A Delsarte–Yudin test of the tensor product of simplices with 6 and 6 vertices as a ground state of exp(−2r²) on S²⁴

N = 36 classical particles lie on the unit sphere in ℝ²⁵, and r is the chord between two. The energy E sums exp(−2r²) over all 630 pairs, and E₀ is its minimum. The candidate is the tensor products of unit vectors to the vertices of regular simplices of 6 and 6 points.

Bounds are rounded outwards (lower ones down, upper ones up). Unlike other decimals, differences from a bound (also as percentages) use its printed value.

Inner products multiply. Changing a factor contributes −1/5 and −1/5 respectively, in 5 and 5 ways.

With t = x·y = 1 − r²/2, a pair has f(t) = exp(4t − 4). The zonal polynomials of S²⁴ are P₁ = t, P₂ = (25t² − 1)/24, P₃ = (9t³ − t)/8, … Decimals are calculated from unrounded values, and then rounded.
t | partners n | f | P₂ | P₃
−1/5 | 10 | 0.0082297 | 0 | 2/125
1/25 | 25 | 0.021494 | −1/25 | −77/15625
So E/N = ½ Σ n f = 0.30982. The candidate's structure factors S_k = 1 + Σ n P_k are S₁ = 0, S₂ = 0, S₃ = 648/625, so it's a 2-design. Any configuration's S_k are sums of squares, and for h = Σ c_k P_k,
2E/N = 36c₀ − h(1) + Σ n (f − h) + Σ_(k≥1) c_k S_k.
A bound needs h ≤ f and c₁, c₂, … ≥ 0.

Interpolating f at its own −1/5, −1/5, 1/25, 1/25 gives Newton coefficients 0.0082297, 0.032919, 0.093113, 0.14516, and h = 0.024121 + 0.089777 P₁ + 0.13956 P₂ + 0.12903 P₃. It proves E₀/N ≥ 0.2429, and misses the candidate by (c₃S₃)/2 ≈ 0.0669.

In an ideal 2-design, the 35 partners would have Σt = −1, Σt² = 11/25. Radau quadrature puts them at −1 and the root of 425t + 7, that is at −1, −0.0165, with weights 0.43, 34.57. Let h touch f nearby. The divided differences of f at −1, 0, 0 are
order 0: 0.00033546, 0.018316, 0.018316
order 1: 0.01798, 0.073263
order 2: 0.055282
Newton's products expand as
t + 1 = 1 + P₁
(t + 1)t = 1/25 + P₁ + (24/25) P₂
So h = 0.020527 + 0.073263 P₁ + 0.053071 P₂. The slack f − h = (t + 1)t² f⁽³⁾(ξ)/6 is nonnegative, like every derivative of f. Hence E₀/N ≥ (36c₀ − h(1))/2 ≈ (36 × 0.020527 − 0.14686)/2, and
0.2960 ≤ E₀/N ≤ 0.3099.

These bounds differ by 0.0139, which is 11% of the 0.130 saved over random positions. Of the slack, 85.6% comes from t = −1/5 and 14.4% from t = 1/25. The candidate is not a ground state: numerical descent reaches a verified E/N ≤ 0.3013, which is below the candidate's E/N by 0.00852, or 61% of the gap. So 0.2960 ≤ E₀/N ≤ 0.3013.

Lower degrees give 0.285 (degree 1, contacts at −0.029).